Choosing moments to bound the energy of the anion of triafulvalene in the Hubbard model

The neutral parent is C₆H₄, with the SMILES C1=CC1=C1C=C1. Its six carbons, numbered in that order, have one π orbital each, and the seven bonds are 1–2–3–4–5–6, 1–3 and 4–6. The Hamiltonian is H = −Σ tᵢⱼhᵢⱼ + U Σ nᵢ↑nᵢ↓, where hᵢⱼ = Σσ (c†ᵢσ cⱼσ + h.c.) hops along a bond. The hopping tᵢⱼ is 1.1 on 1–2, 3–4 and 5–6, and 0.9 on the other bonds, with U = 4.

E₀ is the lowest energy of this finite lattice model with seven π electrons. Which of 11 families of constraints raise a lower bound on it most cheaply?

Bounds are rounded outwards (lower ones down, upper ones up), and in the table of candidates, shares between 1.5% and 2% are rounded down. Unless stated otherwise, gaps and percentages come from the printed numbers.

The Hückel levels are −2.373, −1.682, 0.173, 1.100 (twice) and 1.682, so seven free electrons leave an open shell, with one in the two orbitals at 1.100, at a total of −6.66. With the interaction, the best determinant found gives E₀ ≤ 0.4211, and a Lanczos vector of spin 1/2 over 300 determinants gives E₀ ≤ −0.1793. Their difference, 0.6004, serves as the correlation energy.

A ground state chosen with total Sᶻ = ½ makes the matrix ⟨A†B⟩ positive semidefinite for A, B in any list of operators, and has ⟨A†(Σnᵢ − 7)⟩ = ⟨A†(Sᶻ − ½)⟩ = 0, so the least ⟨H⟩ under these conditions is a lower bound. The first list has 1, cᵢσ, nᵢ, nᵢ↑nᵢ↓, cᵢ↑cᵢ↓, the spins Sᵢ and their adjoints. Operators that lead to an impossible sector are set to annihilate the state. Averaging over the eight permutations of the atoms that preserve H leaves 62 unknown moments, and the bound is −2.6646. No state has the optimal moments found. They make atom 3 empty, single and double with probabilities p₀ = 0.000, p₁ = 0.827 and p₂ = 0.173, for which Cauchy–Schwarz limits √(⟨h₁₃⟩² + ⟨h₂₃⟩² + ⟨h₃₄⟩²) to √(8p₁)(√p₀ + √p₂) = 1.07, yet they have √(0.535² + 0.535² + 1.654²) = 1.82.

At atom 3 the equations of motion are
  [c₃↑, H] = −0.9c₁↑ − 0.9c₂↑ − 1.1c₄↑ + 4n₃↓c₃↑,
  [n₃↓c₃↑, H] = 4n₃↓c₃↑ − 0.9(n₃↓c₁↑ − S⁻₃c₁↓ + c†₁↓c₃↑c₃↓) − 0.9(n₃↓c₂↑ − S⁻₃c₂↓ + c†₂↓c₃↑c₃↓) − 1.1(n₃↓c₄↑ − S⁻₃c₄↓ + c†₄↓c₃↑c₃↓).
They suggest some of these 11 candidates, each taken together with adjoints, spin-rotated images and i ↔ j:
- Hubbard operators: nᵢ↓cᵢ↑ on the 6 atoms
- spin-flip hops: c†ᵢ↑cⱼ↓ on the 7 bonds
- triplet pairs: cᵢ↑cⱼ↑ on the 7 bonds
- spin-dressed electrons: Sᶻᵢcⱼ↑ + S⁻ᵢcⱼ↓ on the 7 bonds
- pair-dressed holes: c†ⱼ↓cᵢ↑cᵢ↓ on the 7 bonds
- spin-3/2 operators: S⁺ᵢcⱼ↓ on the 7 bonds
- spin-dressed Hubbard operators: Sᶻᵢ(nⱼ↓ − ½)cⱼ↑ + S⁻ᵢ(nⱼ↑ − ½)cⱼ↓ on the 7 bonds
- distant spin dressings: Sᶻᵢcₖ↑ + S⁻ᵢcₖ↓ on the 4 pairs i, k two bonds apart
- distant hops: c†ᵢσ cₖσ′ on the 4 pairs i, k two bonds apart
- two-site density matrices: ρ ⪰ 0 on the 7 bonds
- four-site density matrices: ρ ⪰ 0 on the 6 connected sets of four

Each round tries every candidate left. The table gives the share of the remaining gap that it closes, and in brackets the moments that it adds. Of those that close at least 2% and a third of the round's largest share, the best per added moment is kept. A row ends when its family is kept. We stop after six rounds. Figures for sets whose bounds aren't printed use unrounded values.

candidate | round 1 | round 2 | round 3 | round 4 | round 5 | round 6
Hubbard operators | 59% (24) | 60% (10)
spin-flip hops | 10% (65) | 9% (57) | 7% (57) | 1% (46) | 0% (46) | 31% (9)
triplet pairs | 0% (20) | 7% (16) | 2% (16) | 0% (16) | 0% (16) | 0% (0)
spin-dressed electrons | 0% (74) | 18% (60) | 50% (79)
pair-dressed holes | 36% (59) | 9% (51) | 6% (73) | 30% (101) | 14% (132) | 17% (30)
spin-3/2 operators | 0% (104) | 1% (91) | 3% (110) | 13% (101) | 14% (128) | 40% (36)
spin-dressed Hubbard operators | 0% (82) | 5% (68) | 13% (79) | 54% (97)
distant spin dressings | 0% (31) | 1.5% (31) | 3% (37) | 7% (67) | 13% (86) | 28% (8)
distant hops | 0% (43) | 3% (43) | 0.2% (39) | 0% (30) | 0% (30) | 2% (0)
two-site density matrices | 47% (14)
four-site density matrices | 98% (2445) | 96% (2431) | 91% (2421) | 88% (2352) | 87% (2275)

round | added | moments | largest block | seconds for the kept set | E₀ ≥ | gap/correlation energy
1 | two-site density matrices | 76 | 6 | 0.04 | −1.4917 | 219%
2 | Hubbard operators | 86 | 6 | 0.05 | −0.7018 | 87%
3 | spin-dressed electrons | 165 | 8 | 0.1 | −0.4425 | 44%
4 | spin-dressed Hubbard operators | 262 | 12 | 0.2 | −0.3000 | 20%
5 | four-site density matrices | 2537 | 36 | 23 | −0.1948 | 2.6%
6 | distant spin dressings | 2545 | 36 | 23 | −0.1904 | 1.8%

The spin-dressed electrons work together with the two-site density matrices: they raise the bound by under 0.001 in round 1, but by 0.237 in round 2. Once the two-site density matrices are in, the gain from pair-dressed holes falls from 0.884 to 0.119. Leaving one family out of the final set multiplies its gap by 1.00 (two-site density matrices), 2.3 (Hubbard operators), 2.4 (spin-dressed electrons), 2.3 (spin-dressed Hubbard operators), 9.4 (four-site density matrices) and 1.40 (distant spin dressings).

Here are some uncertified moments of the optima found, beside the symmetry-averaged trial state's. Some spin correlations are left out.

moment | round 1 | round 2 | round 6 | trial state
⟨n₁⟩ | 1.193 | 1.152 | 1.161 | 1.160
⟨n₃⟩ | 1.114 | 1.196 | 1.179 | 1.181
⟨n₁↑n₁↓⟩ | 0.209 | 0.193 | 0.212 | 0.213
⟨n₃↑n₃↓⟩ | 0.158 | 0.255 | 0.244 | 0.244
⟨h₁₂⟩ | 0.873 | 0.982 | 1.016 | 1.038
⟨h₁₃⟩ | 0.793 | 0.637 | 0.522 | 0.507
⟨h₃₄⟩ | 1.208 | 1.258 | 1.296 | 1.300
⟨S₁·S₂⟩ | – | – | −0.243 | −0.256
⟨S₁·S₃⟩ | – | – | −0.016 | −0.015
⟨S₃·S₄⟩ | – | – | −0.368 | −0.372

The mean occupations per one-electron orbital, each rounded on its own, are:

level | round 1 | round 2 | round 6 | trial state
−2.373 | 1.993 | 1.947 | 1.888 | 1.892
−1.682 | 1.980 | 1.968 | 1.901 | 1.889
0.173 | 1.494 | 1.542 | 1.658 | 1.684
1.100 | 0.757 | 0.661 | 0.653 | 0.641
1.682 | 0.020 | 0.222 | 0.247 | 0.254

With the multipliers checked in interval arithmetic, the families kept give −0.1904 ≤ E₀ ≤ −0.1793. For other values of U, here is the bracket with the first list and Hubbard operators, and the share of it that one more family closes. Families that would need 1800 moments or more in the original model are left out.

U | 1 | 2 | 8 | 16
E₀ ≤ | −4.784 | −3.095 | 4.664 | 13.170
E₀ ≥ | −4.978 | −3.619 | 3.201 | 11.484
spin-flip hops | 1% | 1% | 0% | 0%
triplet pairs | 0% | 0% | 0% | 0%
spin-dressed electrons | 74% | 73% | 71% | 72%
pair-dressed holes | 33% | 23% | 8% | 5%
spin-3/2 operators | 12% | 10% | 2% | 1%
spin-dressed Hubbard operators | 32% | 30% | 42% | 53%
distant spin dressings | 5% | 4% | 8% | 9%
distant hops | 0% | 0% | 0% | 0%
two-site density matrices | 44% | 45% | 61% | 76%